Temple and Schur bounds for V₅ as a strip of 3 edge-sharing triangles

All 5 sites are V⁴⁺ (s = 1/2). H = Σ J Sᵢ·Sⱼ over 7 bonds (model values, cm⁻¹):
J = 120 on 1–3, 2–4, 3–4, 3–5
J = 100 on 1–2, 4–5
J = 90 on 2–3
Bound E(S), the lowest energy of total spin S, and find the ground state's spin.

Bounds are rounded outwards (lower ones down, upper ones up), and the squared elements w and the terms of Schur's sum are rounded up. Errors and differences come from the printed numbers.

With S(…) summing spins, H is H₀ = 100 S₄·S₅ + 120 S(1,4,5)·S₃ + 90 S(1,3,4,5)·S₂ plus V = 10 S₁·S₂ + 30 S₂·S₄ − 90 S₂·S₅. If S(4,5), S(1,4,5) and S(1,3,4,5) have spins a, b and c, H₀ has Kambe's levels ε = 50 a(a+1) − 60 b(b+1) + 15 c(c+1) + 45 S(S+1) − 153.75. Piece by piece,
  10 S₂·S(1,4) ≥ −10×(1/2)×(1 + 1) = −10
  20 S₂·S₄ ≥ −20×(1/2)×(1/2 + 1) = −15
  −90 S₂·S₅ ≥ −90×(1/2)×(1/2) = −22.5
Pairs in several pieces get their full J: 20 + 10 = 30 on 2–4. So V ≥ −10 − 15 − 22.5 = −47.5.

By Weyl, a sector's nth level is at least its nth ε − 47.5; ρ is this bound for n = 2. Its first Kambe state has ⟨H⟩ = η ≥ E, where each bond of V adds J × projection factors × the dot product of the groups it joins. V's squared elements w to other states follow from 6j symbols, and only nonzero ones are listed. Temple gives E ≥ η − Σw/(ρ − η) if η < ρ. The Schur complement gives E ≥ L if L < ρ and Σ w/(ε − 47.5 − L) ≤ η − L.

S = 1/2, 5 multiplets: (a, b, c) = (1, 3/2, 1) at ε = −215, (0, 1/2, 0) at −165, (0, 1/2, 1) at −135, (1, 1/2, 0) at −65, …
  η = −215 + 10×(5/12)×(−1) + 30×(5/12)×(−1) − 90×(5/12)×(−1) = −1165/6, between −194.17 and −194.16, and ρ = −212.5.
  To (0, 1/2, 0) at −165: w = (30 + 90)²×1/8 = 1800
  To (0, 1/2, 1) at −135: w = (30 + 90)²×1/24 = 600
  To (1, 1/2, 0) at −65: w = (2×10 − 30 + 90)²×1/24 < 266.7
  To (1, 1/2, 1) at −35: w = (2×10 − 30 + 90)²×1/72 < 88.89
  Temple fails, as η ≥ ρ.
  Schur: L = −251.5 works, as 1800/39 + 600/69 + 266.7/139 + 88.89/169 ≤ 46.16 + 8.7 + 1.92 + 0.53 = 57.31 ≤ 57.33.

S = 3/2, 4 multiplets: (a, b, c) = (1, 3/2, 1) at ε = −80, (1, 3/2, 2) at −20, (0, 1/2, 1) at 0, (1, 1/2, 1) at 100.
  η = −80 + 10×(5/12)×(1/2) + 30×(5/12)×(1/2) − 90×(5/12)×(1/2) = −1085/12, between −90.42 and −90.41, and ρ = −67.5.
  To (1, 3/2, 2) at −20: w = (10 + 30 − 90)²×5/192 < 65.11
  To (0, 1/2, 1) at 0: w = (30 + 90)²×1/96 = 150
  To (1, 1/2, 1) at 100: w = (2×10 − 30 + 90)²×1/288 < 22.23
  Temple: E ≥ −90.42 − 237.34/22.91 ≥ −100.8.
  Schur: L = −96 works, as 65.11/28.5 + 150/48.5 + 22.23/148.5 ≤ 2.29 + 3.1 + 0.15 = 5.54 ≤ 5.58.

Diagonalization certifies −228.392 ≤ E(1/2) ≤ −228.391. Errors from that upper end, relative to η − E ≈ −194.16 + 228.391 = 34.231, with Schur and Ritz keeping the lowest Kambe states exactly:
  Weyl: ≥ −262.5 (99.6%)
  1 state: ≥ −251.5 (68%), ≤ −194.16 (100%)
  2 states: ≥ −232.9 (13%), ≤ −224.4 (12%)
  3 states: ≥ −228.59 (0.58%), ≤ −228.03 (1.1%)
  4 states: ≥ −228.395 (0.012%), ≤ −228.385 (0.018%)
Second-order perturbation theory, −194.16 − 1800/50 − 600/80 − 266.7/150 − 88.89/180 ≈ −239.9, is too low by 34% of η − E.

For other spins Weyl gives E(5/2) ≥ 157.5 from (1, 3/2, 2). So S = 1/2 is lowest, by between −96 + 228.391 = 132.391 and −90.41 + 228.392 = 137.982 cm⁻¹.